A Delsarte–Yudin test of a cyclic code of length 12 and dimension 7 over GF(2) as a ground state of 1/r on S¹¹

N = 128 classical particles lie on the unit sphere in ℝ¹², and r is the chord between two. The energy E sums 1/r over all 8128 pairs, and E₀ is its minimum. The candidate is the sequences of length 12 over GF(2) that obey the linear recurrence with characteristic polynomial z⁷ + z⁵ + z⁴ + z³ + z² + 1, with each symbol replaced by ±1 and the whole vector normalized.

Bounds are rounded outwards (lower ones down, upper ones up). Unlike other decimals, differences from a bound (also as percentages) use its printed value, and shares of the slack are rounded so that they add up.

Words that differ in w places have the inner product 1 − (1/6)w. The code is linear, and listing it gives each word's partners as 39 at w = 4, 48 at w = 6, 39 at w = 8, 1 at w = 12.

With t = x·y = 1 − r²/2, a pair has f(t) = 1/(2 − 2t)^(1/2). The zonal polynomials of S¹¹ are P₁ = t, P₂ = (12t² − 1)/11, P₃ = (14t³ − 3t)/11, P₄ = (224t⁴ − 84t² + 3)/143, P₅ = (288t⁵ − 160t³ + 15t)/143, … Decimals are calculated from unrounded values, and then rounded.
t | partners n | f | P₂ | P₃ | P₄ | P₅
−1 | 1 | 0.5 | 1 | −1 | 1 | −1
−1/3 | 39 | 0.6123724 | 1/33 | 13/297 | −289/11583 | −7/3861
0 | 48 | 0.7071068 | −1/11 | 0 | 3/143 | 0
1/3 | 39 | 0.8660254 | 1/33 | −13/297 | −289/11583 | 7/3861
So E/N = ½ Σ n f = 46.04932. The candidate's structure factors S_k = 1 + Σ n P_k are S₁ = 0, S₂ = 0, S₃ = 0, S₄ = 4096/3861, S₅ = 0, so it's a 3-design. Any configuration's S_k are sums of squares, and for h = Σ c_k P_k,
2E/N = 128c₀ − h(1) + Σ n (f − h) + Σ_(k≥1) c_k S_k.
A bound needs h ≤ f and c₁, c₂, … ≥ 0.

Interpolating f at its own −1, −1/3, −1/3, 0, 0, 1/3, 1/3 gives Newton coefficients 0.5, 0.1685587, 0.09162151, 0.0720686, 0.06101422, 0.07714752, 0.1015408, and h = 0.7334622 + 0.4146541 P₁ + 0.3294753 P₂ + 0.2646244 P₃ + 0.1840574 P₄ + 0.1055296 P₅ + 0.03781336 P₆. It proves E₀/N ≥ 45.9067, and misses the candidate by (c₄S₄ + c₆S₆)/2 ≈ 0.143.

In an ideal 4-design, the 127 partners would have Σt = −1, Σt² = 29/3, Σt³ = −1, Σt⁴ = 9/7. Radau quadrature puts them at −1 and the roots of 182t² + 7t − 13, that is at −1, −0.2872, 0.2487, with weights 0.63, 59.35, 67.02. Let h touch f nearby. The divided differences of f at −1, −1/4, −1/4, 1/4, 1/4 are
order 0: 0.5, 0.6324555, 0.6324555, 0.8164966, 0.8164966
order 1: 0.1766074, 0.2529822, 0.3680821, 0.5443311
order 2: 0.1018331, 0.2301998, 0.3524979
order 3: 0.1026933, 0.2445963
order 4: 0.1135224
Newton's products expand as
t + 1 = 1 + P₁
(t + 1)(t + 1/4) = 1/3 + (5/4) P₁ + (11/12) P₂
(t + 1)(t + 1/4)² = 3/16 + (87/112) P₁ + (11/8) P₂ + (11/14) P₃
(t + 1)(t + 1/4)²(t − 1/4) = 1/56 + (85/448) P₁ + (33/64) P₂ + (55/56) P₃ + (143/224) P₄
So h = 0.7318339 + 0.4052083 P₁ + 0.2930853 P₂ + 0.1921828 P₃ + 0.07247187 P₄. The slack f − h = (t + 1)(t + 1/4)²(t − 1/4)² f⁽⁵⁾(ξ)/120 is nonnegative, like every derivative of f. Hence E₀/N ≥ (128c₀ − h(1))/2 ≈ (128 × 0.7318339 − 1.694782)/2, and
45.9899 ≤ E₀/N ≤ 46.0494.

These bounds differ by 0.0595, which is 11% of the 0.566 saved over random positions. Of the slack, 4.0% comes from t = −1/3, 16.0% from t = 0, 15.2% from t = 1/3 and 64.8% from S₄. The candidate is not a ground state: numerical descent reaches a verified E/N ≤ 46.0104, which is below the candidate's E/N by 0.0389, or 65% of the gap. So 45.9899 ≤ E₀/N ≤ 46.0104.

Lower degrees give 44.7 (degree 1, contacts at −0.008), 45.46 (degree 2, contacts at −1, 0.069) and 45.967 (degree 3, contacts at −0.326, 0.231).